IMS localization for a quartic double well

(a) A particle on the line has H = −d²/dx² + V with V = x⁴/4 − 2x² − x/2 (ħ²/2m = 1). E₀ is its lowest energy. Bound E₀ from below by treating each well separately.
(b) As in (a), with V = x⁴/4 − 2x² − 2x.

Bounds are rounded outwards (lower ones down, upper ones up), and the cost α′² is rounded up. Gaps and percentages come from the rounded numbers as printed.

(a) Let J₊ = sin α and J₋ = cos α, where α rises linearly from 0 to π/2 across |x| < L. Then H = ΣJ(H − α′²)J. On each piece, −d²/dx² ≥ W′ − W² can use its own W; put U = V + W′ − W². With L = 1, the cost inside is α′² = π²/16 < 5/8.

Right piece. W = x²/2 − x/4 − 5/4 gives U = x³/4 − 13x²/16 − x/8 − 29/16. For x = 1 + t with t ≥ 0, U = t³/4 − t²/16 − t − 5/2, and
  U + 27/8 = t³/4 − t²/16 − t + 7/8 = (t − 5/4)²(t/4 + 14/25) + t²/400 + 3t/320 ≥ 0
For |x| ≤ 1,
  U + 11/4 = x³/4 − 13x²/16 − x/8 + 15/16 = (x + 1)[(1 − x)(13/16 − x/4) + 1/8] ≥ 0
The piece's bound is min(−27/8, −11/4 − 5/8) = −27/8.

Left piece. W = 0 gives U = x⁴/4 − 2x² − x/2. For x = −1 − t with t ≥ 0, U = t⁴/4 + t³ − t²/2 − 5t/2 − 5/4, and
  U + 19/6 = t⁴/4 + t³ − t²/2 − 5t/2 + 23/12 = (t − 1)²(t²/4 + 4t/3 + 23/12) + t³/6 ≥ 0
For |x| ≤ 1,
  U + 9/4 = x⁴/4 − 2x² − x/2 + 9/4 = (1 − x)[(1/4)(x + 1)(1 − x)(x + 1) + (3x/2 + 2)] ≥ 0
The piece's bound is min(−19/6, −9/4 − 5/8) = −19/6. Hence E₀ ≥ −27/8 = −3.375.

Upper bound. The mean energy of any trial state is at least E₀. Take ψ = φ = e^(−(x − 11/6)²), so that ψ′/φ = 11/3 − 2x. Averaging over the normalized φ², x is Gaussian with mean 11/6 and variance 1/4, so ⟨x⟩ = 11/6, ⟨x²⟩ = 65/18 and ⟨x⁴⟩ = 10709/648. Then
  kinetic = ⟨4x² − 44x/3 + 121/9⟩ = 130/9 − 242/9 + 121/9 = 1
  potential = ⟨x⁴/4 − 2x² − x/2⟩ = 10709/2592 − 65/9 − 11/12 = −10387/2592
and E₀ ≤ 1 − 10387/2592 = −7795/2592 < −3.007.

So −3.375 ≤ E₀ ≤ −3.007, a gap of 19% of the zero-point energy (1.96). Numerically (uncertified) E₀ ≈ −3.0543. On the same scale the lower bound misses it by 16%, and the upper by 2.4%. One quadratic W for the whole line would reach about −3.953 (uncertified).

(b) With L = 1, the cost inside is α′² = π²/16 < 5/8.

Right piece. W = x²/2 − x/40 − 17/8 gives U = x³/40 + 199x²/1600 − 177x/160 − 1453/320. For x = 1 + t with t ≥ 0, U = t³/40 + 319t²/1600 − 313t/400 − 2199/400, and
  U + 307/50 = t³/40 + 319t²/1600 − 313t/400 + 257/400 = (t − 3/2)²(t/40 + 1051/4400) + (25/704)(t − 43/25)² ≥ 0
For |x| ≤ 1,
  U + 11/2 = x³/40 + 199x²/1600 − 177x/160 + 307/320 = (1 − x)[(1 − x)(x/40 + 279/1600) + 313/400] + 1/400 ≥ 0
The piece's bound is min(−307/50, −11/2 − 5/8) = −307/50.

Left piece. W = x²/2 + x − 1 gives U = −x³ − 2x² + x. For x = −1 − t with t ≥ 0, U = t³ + t² − 2t − 2, and
  U + 3 = t³ + t² − 2t + 1 = (t − 1)² + t³ ≥ 0
For |x| ≤ 1,
  U + 2 = −x³ − 2x² + x + 2 = (x + 1)(1 − x)(x + 2) ≥ 0
The piece's bound is min(−3, −2 − 5/8) = −3. Hence E₀ ≥ −307/50 = −6.14.

Upper bound. Take ψ = φ = e^(−9(x − 25/12)²/8), so that ψ′/φ = 75/16 − 9x/4. Averaging over the normalized φ², x is Gaussian with mean 25/12 and variance 2/9, so ⟨x⟩ = 25/12, ⟨x²⟩ = 73/16 and ⟨x⁴⟩ = 513697/20736. Then
  kinetic = ⟨81x²/16 − 675x/32 + 5625/256⟩ = 5913/256 − 5625/128 + 5625/256 = 9/8
  potential = ⟨x⁴/4 − 2x² − 2x⟩ = 513697/82944 − 73/8 − 25/6 = −588767/82944
and E₀ ≤ 9/8 − 588767/82944 < −5.973.

So −6.140 ≤ E₀ ≤ −5.973, a gap of 7.5% of the zero-point energy (2.22). Numerically (uncertified) E₀ ≈ −6.0000. On the same scale the lower bound misses it by 6.3%, and the upper by 1.2%. One quadratic W for the whole line would reach about −6.002 (uncertified), so localizing gains nothing here.